Two-electron density-matrix bounds for singlet CrO₂, (10e, 9o)

The model geometry, chosen for the singlet, is C2v, with these bond lengths in Å: each Cr–O 1.58. Angle: O1–Cr–O2 116°. H is the Coulomb Hamiltonian of 10 electrons in the 9 natural orbitals of a ¹A₁ CASSCF/cc-pVDZ solution, with 15 inner orbitals (8 a₁, 2 b₁, 5 b₂) kept full. This finite model is defined by its integrals in double precision, and its lower bounds say nothing about the continuum.

Orbitals (C2v labels; main atomic weights):
1 (a₁): π(Cr–O); O 2p 88%, Cr 3d 9%
2 (a₁): σ(Cr–O); O 2p 79%, Cr 3d 20%
3 (b₂): σ(Cr–O); O 2p 65%, Cr 3d 33%
4 (b₁): π(Cr–O); O 2p 83%, Cr 3d 15%
5 (a₂): π(Cr–O); O 2p 63%, Cr 3d 37%
6 (a₂): π*(Cr–O); Cr 3d 62%, O 2p 37%
7 (b₂): σ*(Cr–O); Cr 3d 56%, O 2p 36%
8 (a₁): mixed; Cr 3d 61%, O 2p 27%
9 (b₁): π*(Cr–O); Cr 3d 65%, O 2p 16%, non-valence 19%

The determinant Φ with occupations |222220000⟩ lies at −1192.8114 hartree. E is H's lowest singlet eigenvalue, in millihartree (mEh) from there, and −E will be called the correlation energy. How closely does each positivity condition bound E, and what does it forbid?

Energy bounds are rounded outwards (lower ones down, upper ones up). The gaps and percentages that follow come from the printed numbers, and are rounded down where marked ≥.

⟨H⟩ is linear in the one- and two-electron density matrices (the moments), so its minimum under conditions that every state obeys is a lower bound, here certified in interval arithmetic. The minimizing moments are called the optimum. With annihilators a, occupations n = a†a and their total N, ⟨B†B⟩ ≥ 0 for any linear combination B of monomials aa (D), a†a† (Q) or a†a (G). For aaa (T1) or a†aa (T2), the three-electron terms cancel in ⟨B†B + BB†⟩ ≥ 0. The moments are spin-invariant, and obey the sum rules ⟨X(N − 10)⟩ = ⟨XS_z⟩ = 0 for X = 1 or a†a. So the 10 electrons form 15 singlet and 30 triplet pairs, and the 8 holes 10 and 18. The 486 distinct moments fill blocks of these sizes.
operators | A₁ | A₂ | B₁ | B₂
D, Q, spin 0 | 15 | 10 | 10 | 10
D, Q, spin 1 | 6 | 10 | 10 | 10
G, spin 0 | 21 | 20 | 20 | 20
G, spin 1 | 21 | 20 | 20 | 20
T1, spin 1/2 | 60 | 60 | 60 | 60
T1, spin 3/2 | 18 | 22 | 22 | 22
T2, spin 1/2 | 183 | 182 | 182 | 182
T2, spin 3/2 | 78 | 82 | 82 | 82

H couples Φ by V = 177 mEh to a function with occupations |222111001⟩ that lies Δ = 1043 above it, so those two alone reach about Δ/2 − √(V² + Δ²/4) = −29. Full CI (1,368 ¹A₁ functions) gives a state Ψ with the leading weights |222220000⟩ 0.833, |222111001⟩ 0.017, |221211100⟩ 0.014, |222202000⟩ 0.013, |211220110⟩ 0.012, |212211010⟩ 0.012 and occupations 1.982, 1.925, 1.920, 1.911, 1.901, 0.127, 0.101, 0.071, 0.061. Ψ proves E ≤ −255.87 and is numerically exact, so a lower bound's gap to that is its own slack. Among cheaper upper bounds, CISD (66 functions) gives −213, CISDT (276 functions) gives −234 and CISDTQ (717 functions) gives −250.5.

In the ladder, Pauli caps each spin orbital at one electron. An eigenvalue is the least value of a condition's mean square over B with coefficients of norm 1, and the last column has those below −10⁻⁵ of the next two conditions, at each optimum.
conditions | E ≥ | gap | gap over −E | seconds | eigenvalues
D | −9396 | 9140.13 | 3572% | 0.07 | Q −4.0, G −20
D+Pauli | −7807 | 7551.13 | 2951% | 0.08 | Q −1.0, G −8.0
DQ | −1689 | 1433.13 | 560% | 0.08 | G −2.6, T1 −0.46
DG | −283.1 | 27.23 | 11% | 0.1 | Q −0.088, T1 −0.063
DQG | −274.31 | 18.44 | 7.2% | 0.1 | T1 −0.0090, T2 −0.012
DQG+T1 | −269.67 | 13.80 | 5.4% | 0.4 | T2 −0.0053
DQG+T2 | −259.08 | 3.21 | 1.3% | 3.1 | –
DQG+T1+T2 | −259.08 | 3.21 | 1.3% | 3.4 | –

D alone lets orbital 2 [σ(Cr–O)] hold 3.97 electrons, and Pauli closes 17% of the D gap.

The D+Pauli optimum violates Q, for example on orbital 5 [π(Cr–O)]. For B = a†₅↑a†₅↓, B†B = (1−n₅↑)(1−n₅↓) = 1 − n₅↑ − n₅↓ + n₅↑n₅↓ has the mean 0.018 in Ψ, but −0.696 in that optimum. In all, Q closes 81% of the D+Pauli gap. Imposing this inequality alone gains next to nothing.

The DQ optimum violates G, for example on orbitals 2, 3 [σ(Cr–O)] and 6, 9 [π*(Cr–O)]. Take B₁ = a†₃↑a₆↓ and B₂ = a†₂↑a₉↓.
rounded mean of | Ψ | DQ
B₁†B₁ = (1−n₃↑)n₆↓ = n₆↓ − n₃↑n₆↓ | 0.010 | 0.095
B₂†B₂ = (1−n₂↑)n₉↓ = n₉↓ − n₂↑n₉↓ | 0.005 | −0.029
B₁†B₂ = a†₆↓a₃↑a†₂↑a₉↓ = −a†₂↑a†₆↓a₉↓a₃↑ | 0.005 | 0.550
The last column's −0.029 for B₂ is already impossible, and the cross term makes it worse. For B = B₁ − B₂, ⟨B†B⟩ = 0.095 − 0.029 − 2×0.550 = −1.034, against 0.005 in Ψ. In all, G closes 99% of the DQ gap. Imposing this 2×2 block alone gives E ≥ −1681, or 0.6% of the gain from G. All of G on these 4 orbitals gives E ≥ −1667, or 1.6% of that gain.

The DG optimum violates Q, for example on orbitals 2 [σ(Cr–O)] and 4 [π(Cr–O)]. Take B₁ = a†₄↑a†₄↓ and B₂ = a†₂↑a†₂↓.
rounded mean of | Ψ | DG
B₁†B₁ = (1−n₄↑)(1−n₄↓) = 1 − n₄↑ − n₄↓ + n₄↑n₄↓ | 0.014 | 0.004
B₂†B₂ = (1−n₂↑)(1−n₂↓) = 1 − n₂↑ − n₂↓ + n₂↑n₂↓ | 0.009 | −0.002
B₁†B₂ = a₄↓a₄↑a†₂↑a†₂↓ = a†₂↑a†₂↓a₄↓a₄↑ | 0.002 | −0.015
The last column's −0.002 for B₂ is already impossible, and the cross term makes it worse. For B = B₁ + B₂, ⟨B†B⟩ = 0.004 − 0.002 − 2×0.015 = −0.028, against 0.027 in Ψ. In all, Q closes 32% of the DG gap. Imposing this 2×2 block alone gains next to nothing. All of Q on these 2 orbitals gains next to nothing.

The DQG optimum violates T1, for example on orbitals 1 [π(Cr–O)], 2, 3 [σ(Cr–O)] and 7 [σ*(Cr–O)]. Take B₁ = a₇↑a₃↑a₁↑ and B₂ = a₇↑a₃↑a₂↑ (braces are anticommutators).
rounded mean of | Ψ | DQG
{B₁†, B₁} = n₁↑n₃↑n₇↑ + (1−n₁↑)(1−n₃↑)(1−n₇↑) = 1 − n₁↑ − n₃↑ − n₇↑ + n₁↑n₃↑ + n₁↑n₇↑ + n₃↑n₇↑ | 0.0171 | 0.0120
{B₂†, B₂} = n₂↑n₃↑n₇↑ + (1−n₂↑)(1−n₃↑)(1−n₇↑) | 0.0048 | 0.0039
{B₁†, B₂} = [n₃↑n₇↑ − (1−n₃↑)(1−n₇↑)]a†₁↑a₂↑ = −(1 − n₃↑ − n₇↑)a†₁↑a₂↑ | −0.0079 | −0.0100
In the last column the cross term's size exceeds the Cauchy–Schwarz limit √(0.0120×0.0039) = 0.0068. For B = B₁ + B₂, ⟨B†B + BB†⟩ = 0.0120 + 0.0039 − 2×0.0100 = −0.0041, against 0.0061 in Ψ. In all, T1 closes 25% of the DQG gap. Imposing this 2×2 block alone gives E ≥ −274.24, or 1.5% of the gain from T1. All of T1 on these 4 orbitals gives E ≥ −274.21, or 2.2% of that gain.

The DQG optimum violates T2, for example on orbitals 4, 5 [π(Cr–O)], 6 [π*(Cr–O)], 7 [σ*(Cr–O)] and 9 [π*(Cr–O)]. Take B₁ = a†₇↑a₆↑a₅↑ and B₂ = a†₇↑a₉↑a₄↑.
rounded mean of | Ψ | DQG
{B₁†, B₁} = n₅↑n₆↑(1−n₇↑) + (1−n₅↑)(1−n₆↑)n₇↑ = n₇↑ + n₅↑n₆↑ − n₅↑n₇↑ − n₆↑n₇↑ | 0.0230 | 0.0268
{B₂†, B₂} = n₄↑(1−n₇↑)n₉↑ + (1−n₄↑)n₇↑(1−n₉↑) | 0.0147 | 0.0090
{B₁†, B₂} = [(1−n₇↑) + n₇↑]a†₅↑a†₆↑a₉↑a₄↑ = a†₅↑a†₆↑a₉↑a₄↑ | 0.0160 | 0.0169
In the last column the cross term's size exceeds the Cauchy–Schwarz limit √(0.0268×0.0090) = 0.0155. For B = B₁ − 2B₂, ⟨B†B + BB†⟩ = 0.0268 + 4×0.0090 − 4×0.0169 = −0.0048, against 0.0178 in Ψ. In all, T2 closes 83% of the DQG gap. Imposing this 2×2 block alone gives E ≥ −274.29, or 0.1% of the gain from T2. All of T2 on these 5 orbitals gives E ≥ −274.01, or 2.0% of that gain.

T2 closes 77% of the DQG+T1 gap. Its eigenvalue −0.0053 at that optimum belongs to B = 0.32 n₇↑a₃↑ + 0.25 n₈↑a₃↑ − 0.22 a†₆↑a₇↑a₅↑ + 0.19 n₇↓a₃↑ + 0.17 a†₇↑a₈↑a₂↑ + …

The optima's moments, here and above, are uncertified. In this selection, n with no arrow counts both spins, and S is an orbital's spin.
rounded mean of | Ψ | DQG+T1+T2 | DQG+T1 | DQG | DQ
n₁ | 1.982 | 1.981 | 1.979 | 1.975 | 1.603
n₂ | 1.925 | 1.919 | 1.912 | 1.910 | 1.357
n₃ | 1.920 | 1.914 | 1.907 | 1.907 | 1.234
n₄ | 1.911 | 1.909 | 1.900 | 1.899 | 1.268
n₅ | 1.901 | 1.897 | 1.887 | 1.884 | 1.299
n₆ | 0.127 | 0.131 | 0.148 | 0.157 | 0.844
n₇ | 0.101 | 0.108 | 0.114 | 0.108 | 0.766
n₈ | 0.071 | 0.076 | 0.082 | 0.083 | 0.771
n₉ | 0.061 | 0.065 | 0.072 | 0.076 | 0.859
a†₆↑a†₆↓a₅↓a₅↑ | −0.112 | −0.114 | −0.128 | −0.136 | −0.236
a†₇↑a†₇↓a₃↓a₃↑ | −0.086 | −0.089 | −0.101 | −0.109 | −0.170
a†₆↑a†₆↓a₄↓a₄↑ | −0.077 | −0.076 | −0.082 | −0.076 | 0.071
S₅·S₆ | −0.023 | −0.022 | −0.023 | −0.021 | −0.059
S₃·S₇ | −0.023 | −0.022 | −0.024 | −0.022 | −0.059

So −259.08 ≤ E ≤ −255.87. CISD provably holds at least 213/274.31 ≥ 77.6% of the correlation energy by DQG, and 213/259.08 ≥ 82.2% by DQG+T1+T2.